Bounds on BeH₃⁵⁺ (tall pyramid, R = 1.25 bohr) carried over from other molecules

Two electrons move in the continuum around fixed nuclei: H(1), H(2) and H(3) form an equilateral triangle of side R, and Be is 3R/2 from each of them, where R = 1.25. In atomic units Ĥ = h₁ + h₂ + 1/r₁₂, with h = −∇²/2 − 4/r_Be − 1/r_H(1) − 1/r_H(2) − 1/r_H(3). Energies omit the nuclear repulsion, 3·1/1.25 + 3·4/1.875 = 8.8. The point group is C3v, with Be at (0, 0, 0.74), H(1) at (0.72, 0, −0.99), H(2) at (−0.36, 0.63, −0.99) and H(3) at (−0.36, −0.63, −0.99). How well do certified results for other charges and sizes bound the energy E of its lowest singlet and triplet, with no new integral?

Bounds are rounded outwards (lower ones down, upper ones up), with L/κ and its weighted sum rounded down and the cost of missing charge up. Percentages come from the printed numbers.

Let another molecule have the certified lower bound L, and fit on some of these centres when enlarged κ times. Scaling gives κT − ΣZ/r + 1/r₁₂ ≥ L/κ with its charges Z, where T is the kinetic energy. Averaging over equivalent placings shares those charges out. From a library of solved molecules of comparable charge and size, a linear program picks some, with weights w that use no more repulsion than Ĥ has (Σw ≤ 1), and leave a share t = 1 − Σwκ ≥ 0 of T. If charges totalling z are missing once w is rounded down, they and tT are bounded like a hydrogenic atom, which costs z²/t for singlets and 5z²/(8t) for triplets. Then E is at least Σ wL/κ less that cost. Each row names a molecule, its charges and the centres that it is put on, and κ is the first two centres' distance here over that in the molecule (rounded up if irrational). The linear program is run with molecules of up to two, three and then four centres, and a run is left out if it closes under a tenth of the remaining gap to the direct upper bound below.

singlets of diatomics | L | κ | Z at Be | Z at H(1) | L/κ | w
LiHe³⁺ (3, 2) on Be, H(1) | −8.896 | 1.875/2.5 = 0.75 | 3 | 2/3 | −11.862 | 0.5
BBe⁷⁺ (5, 4) on Be, H(1) | −27.413 | 1.875/1.5 = 1.25 | 5 | 4/3 | −21.931 | 0.5
weighted sum |  | 1 | 4 | 1 | −16.8965 | 1

No charge is missing, so E ≥ −16.8965. From above, the library's best singlet trial function for this shape, that of LiH₃⁴⁺ (3, 1, 1, 1) on Be, H(1), H(2), H(3), with κ = 5/6, has T ≤ 7.134, 1/r₁₂ ≤ 1.532 and Σ1/r ≥ 5.294 at Be and 0.922 at H(1)/H(2)/H(3), so E ≤ 7.134/(5/6)² + (1.532 − 4·5.294 − 3·0.922)/(5/6) ≤ −16.619.

triplets of diatomics | L | κ | Z at Be | Z at H(1) | L/κ | w
LiHe³⁺ (3, 2) on Be, H(1) | −8.111 | 1.875/2.5 = 0.75 | 3 | 2/3 | −10.815 | 0.5
BBe⁷⁺ (5, 4) on Be, H(1) | −25.865 | 1.875/1.5 = 1.25 | 5 | 4/3 | −20.692 | 0.5
weighted sum |  | 1 | 4 | 1 | −15.7535 | 1

No charge is missing, so E ≥ −15.7535.

triplets of up to four centres | L | κ | Z at Be | Z at H(1) | L/κ | w
LiH₃⁴⁺ (3, 1, 1, 1) on Be, H(1), H(2), H(3) | −8.807 | 1.875/2.25 = 5/6 | 3 | 1 | −10.569 | 0.756
BH₃⁶⁺ (5, 1, 1, 1) on Be, H(1), H(2), H(3) | −18.836 | 1.875/1.875 = 1 | 5 | 1 | −18.836 | 0.243
weighted sum |  | 0.873 | 3.483 | 0.999 | −12.5674 | 0.999

With z = 0.517 + 3·0.001 and t = 0.127, E ≥ −12.5674 − 1.3308 = −13.8982. From above, the library's best triplet trial function for this shape, that of LiH₃⁴⁺ (3, 1, 1, 1) on Be, H(1), H(2), H(3), with κ = 5/6, has T ≤ 5.547, 1/r₁₂ ≤ 0.500 and Σ1/r ≥ 3.528 at Be and 1.423 at H(1)/H(2)/H(3), so E ≤ 5.547/(5/6)² + (0.500 − 4·3.528 − 3·1.423)/(5/6) ≤ −13.469.

Solving this system directly shows the losses. In brackets is each bound's distance from the direct upper bound, relative to the ionization energy (the ion's ground energy, from a separate trial function, less this level's upper bound: −9.606 + 16.874 = 7.268 for ¹A₁, −9.606 + 13.586 = 3.980 for ³A₁):

spin | direct enclosure | direct, without electron repulsion | carried lower bounds | carried upper bound
singlet | [−16.8743793, −16.8743602] | −19.214 (32%) | −16.8965 (0.30%) | −16.619 (3.5%)
triplet | [−13.586358, −13.586158] | −14.265 (17%) | −15.7535 (54%), −13.8982 (7.8%) | −13.469 (2.9%)

The carried bounds alone put the triplet at least 2.7208 above the singlet.